Closed-walk bounds for the Γ-matrix Kitaev model on a bond-depleted square lattice, K = (1, 1)

Spins 3/2, each with five anticommuting Hermitian matrices Γ that square to 1, sit on an infinite square lattice with 1/5 of its bonds removed. Its 2D cell has five sites (A, B1 to B4), and B1(0,1) is B1 shifted by (0,1) cells. Each cell's eight bonds form two symmetry classes:
class 1, K₁ = 1: A–B1(0,1), A–B2, A–B3(1,0), A–B4(1,1) (making four-arm stars)
class 2, K₂ = 1: B1–B2, B1–B4, B2–B3, B3–B4 (making squares)
A site uses a different Γ for each of its bonds in H = Σ K ΓᵢΓⱼ. Bound the ground-state energy per site, e, without assuming a flux sector.

Bounds are rounded outwards (lower ones down, upper ones up), and any percentage after “over” down. Gaps come from the printed bounds.

Kitaev's mapping turns H into free Majorana fermions with conserved bond signs uᵢⱼ = −uⱼᵢ = ±1. For the best signs, e = −⟨|ε|⟩/2, averaged over the eigenvalues ε of Mᵢⱼ = iKuᵢⱼ. Row sums show |ε| ≤ 4. The moments μₙ = ⟨εⁿ⟩ count closed walks, and odd loops cancel against their reverses. Let w₁, w₂, w₃ be the mean product of iu around these loops, from −1 (π flux) to 1:
w₁: B1–B2–B3–B4, one square a cell
w₂: A–B1(0,1)–B2(0,1)–A(0,1)–B3(1,1)–B4(1,1), two hexagons a cell
w₃: A–B1(0,1)–B4(0,1)–B3(0,1)–B2(0,1)–A(0,1)–B3(1,1)–B4(1,1), four octagons a cell
With ΣK² = 4 at A and 3 at B1,
  μ₂ = 16/5
  μ₄ = 88/5 + (8/5)w₁
  μ₆ = 568/5 + (96/5)w₁ + (24/5)w₂
  μ₈ = 3968/5 + 192w₁ + (448/5)w₂ + (64/5)w₃

Cauchy–Schwarz gives e ≥ −√μ₂/2 ≥ −0.8945. An even polynomial that touches t = |ε| from above at 3/2 and 5/2 uses more:
  17775 + 15244t² − 1328t⁴ + 64t⁶ − 30720t = (2t − 3)²(2t − 5)²(79 + 32t + 4t²) ≥ 0.
Averaging gives 30720⟨|ε|⟩ ≤ 252267/5 − 896w₁ + (1536/5)w₂, which is at most 258283/5, at w₁ = −1 and w₂ = 1. So e ≥ −258283/307200 > −0.8408.

For a trial sector, take u = 1 along each bond as listed, but −1 on B1–B2 and B3–B4, repeated by (1,1) and (1,−1). Then w₁ = −1, w₂ = 1 and w₃ = −1, and this sector has μ₄ = 16 and μ₆ = 496/5. Hölder's inequality gives e ≤ −√(μ₂³/μ₄)/2 ≤ −0.7155, and polynomials under |ε| of degree 8, 12, 16 and 60 give −0.8033, −0.8159, −0.8202 and −0.8265. An uncertified band sum is −0.8267.

Any even polynomial above |ε| on [0, 4] bounds e from below once every loop is given its worst flux. A linear program picks one of each degree, and Sturm's theorem checks it. The last two columns describe the uncertified optimum, and like the gap they use the loop relations.
degree | loop types | e ≥ | with loop relations | relative gap to −0.8265 | touches at t | w₁, w₂, w₃
2 | 0 | −0.8945 | −0.8945 | 8.2% | 1.8 | –
4 | 1 | −0.8690 | −0.8690 | 5.1% | 1.7, 4.0 | −1
6 | 2 | −0.8386 | −0.8386 | 1.5% | 1.3, 2.6 | −1, 1
8 | 3 | −0.8369 | −0.8369 | 1.3% | 1.2, 2.5, 4.0 | −1, 1, −1
10 | 6 | −0.8333 | −0.8311 | 0.56% | 0.9, 1.8, 2.7 | −1, 1, −1
12 | 18 | −0.8333 | −0.8305 | 0.48% | 0.9, 1.7, 2.7, 4.0 | −1, 1, −1
14 | 43 | −0.8333 | −0.8284 | 0.23% | 0.7, 1.5, 2.2, 2.8 | −1, 1, −1
16 | 129 | −0.8333 | −0.8282 | 0.21% | 0.7, 1.5, 2.2, 2.7, 4.0 | −1, 1, −1
The 9274 loop relations at degree 16 are among the linear inequalities that follow when two loops' signs fix that of a third.

The best lower bound is the table's entry for degree 16 with loop relations, from a separate polynomial that isn't printed. So −0.8282 ≤ e ≤ −0.8265. At degree 16 with the loop relations, w₁ ≥ −0.93 would force e ≥ −0.8264, so over 96% of those squares have π flux; and w₂ ≤ 0.85 would force e ≥ −0.8264, so over 92% of those hexagons have zero flux; and w₃ ≥ −0.85 would force e ≥ −0.8264, so over 92% of those octagons have π flux.